Random isotopes in a harmonic edge-centred triangular lattice: the zero-point energy

Atoms of mass 1 on the infinite edge-centred triangular lattice (a B site divides each bond of a triangular lattice of A sites) have one displacement x each. An A site (1/4 of all) has 6 neighbours, and a B site has 2 neighbours. A bond costs ½K(x_i − x_j)², with K = 1, and each site has a tether ½x². Independently, with probability 2/3, each A atom has its mass multiplied by 3.
Bound the quantum ground-state energy per atom, e, with ħ = 1.

Bounds and ranges, including those in percent, are rounded outwards (lower ends down, upper ends up). Gaps and other percentages come from the printed bounds.

Let ξ = 1 or 1/3 be the factor on an A atom's inverse mass, so that ξ_k = ⟨ξᵏ⟩ = 5/9, 11/27, 29/81, 83/243. With D the force-constant matrix in mass-weighted coordinates, e = ½ tr √D per atom. This is 0.9590752 to 0.9590753 if every ξ = 1, and 0.8240328 to 0.8240329 if every ξ = 1/3. It is jointly concave in the ξ's and, as a trace norm, jointly convex in their square roots. By Jensen's inequality, the uniform crystal with ξ = 5/9 gives e ≤ 0.877361, and that with ξ = 0.5158 ≤ ⟨√ξ⟩² gives e ≥ 0.868700. With Φ the force constants, D has the spectrum of D′ = √Φ M⁻¹ √Φ, which is linear in the ξ's. Raising one ξ lowers D′^(−1/2), and with it the slope of e in any other, so e is also concave in the probability. Two pure domains thus give e ≥ 1/3 × 0.9590752 + 2/3 × 0.8240328 ≥ 0.869046.

At most μ₀ = 1 mode per atom can have ω > 0. The moments μ_k = tr Dᵏ per atom are sums over closed walks on the atoms. Staying has the weight 7/m on A and 3/m on B, and stepping along a bond −K/m. Using one A atom j times brings a factor ξ_j:
μ₁ = 9/4 + (7/4)ξ₁ = 29/9
μ₂ = 27/4 + 3ξ₁ + (49/4)ξ₂ = 362/27
μ₃ = 81/4 + (27/2)ξ₁ + (63/2)ξ₂ + (343/4)ξ₃ = 5774/81
μ₄ = 243/4 + 54ξ₁ + 144ξ₂ + 3ξ₁² + 294ξ₃ + (2401/4)ξ₄ = 111932/243

Now 2e sums ω over the modes, and μ_k sums ω²ᵏ. By Hölder's inequality, e ≤ ½√(μ₀μ₁) ≤ 0.8976 and e ≥ ½√(μ₁³/μ₂) ≥ 0.7898. Polynomials that are nonnegative for ω ≥ 0 and have no odd power beyond ω, summed over the modes, do better:
(ω − 1.5)²(ω − 2.5)²(ω² + 8ω + 19.75) = ω⁶ − 20.75ω⁴ + 238.1875ω² − 480ω + 277.734375 ≥ 0, so 960e ≤ 277.734375μ₀ + 238.1875μ₁ − 20.75μ₂ + μ₃, or e ≤ 0.8733.
ω(ω − 2)²(ω − 2.5)²(404ω³ + 3636ω² + 11821ω + 14580) = 404ω⁸ − 8682ω⁶ + 72845.25ω⁴ − 360575ω² + 364500ω ≥ 0, so 729000e ≥ 360575μ₁ − 72845.25μ₂ + 8682μ₃ − 404μ₄, or e ≥ 0.8477.

Such polynomials with n double roots need the moments up to μ_2n, and the best roots are Gauss nodes. The moments are exact, from an expansion in the fluctuations of ξ with the listed number of terms.
n | μ_2n/μ_(2n−1) | terms | e ≥ | e ≤ | gap/upper bound | seconds from n − 1 to n
2 | 6.46 | 118 | 0.8556 | 0.8730 | 2.0% | 0.001
3 | 7.77 | 481 | 0.8663 | 0.8695 | 0.37% | 0.002
4 | 8.11 | 1289 | 0.86825 | 0.86912 | 0.10% | 0.003
5 | 8.20 | 4014 | 0.868861 | 0.869071 | 0.024% | 0.006
6 | 8.23 | 9726 | 0.869010 | 0.869053 | 0.0049% | 0.01
8 | 8.26 | 64958 | 0.869046 | 0.869051 | 0.00058% | 0.09
In all, 0.869046 ≤ e ≤ 0.869051.

The random mixture lies at most 0.00047% above two pure domains. At other probabilities, with n = 11:
probability | μ₁ | μ₂ | e ≥ | e ≤ | excess over domains
0.1 | 233/60 | 932/45 | 0.945572 | 0.945573 | 0.00009% to 0.00022%
0.25 | 89/24 | 169/9 | 0.925317 | 0.925318 | 0.0002% to 0.0004%
0.5 | 41/12 | 140/9 | 0.891558 | 0.891559 | 0.0004% to 0.0006%
0.75 | 3.125 | 37/3 | 0.857796 | 0.857797 | 0.0002% to 0.0005%
0.9 | 2.95 | 10.4 | 0.837538 | 0.837539 | 0.0001% to 0.0003%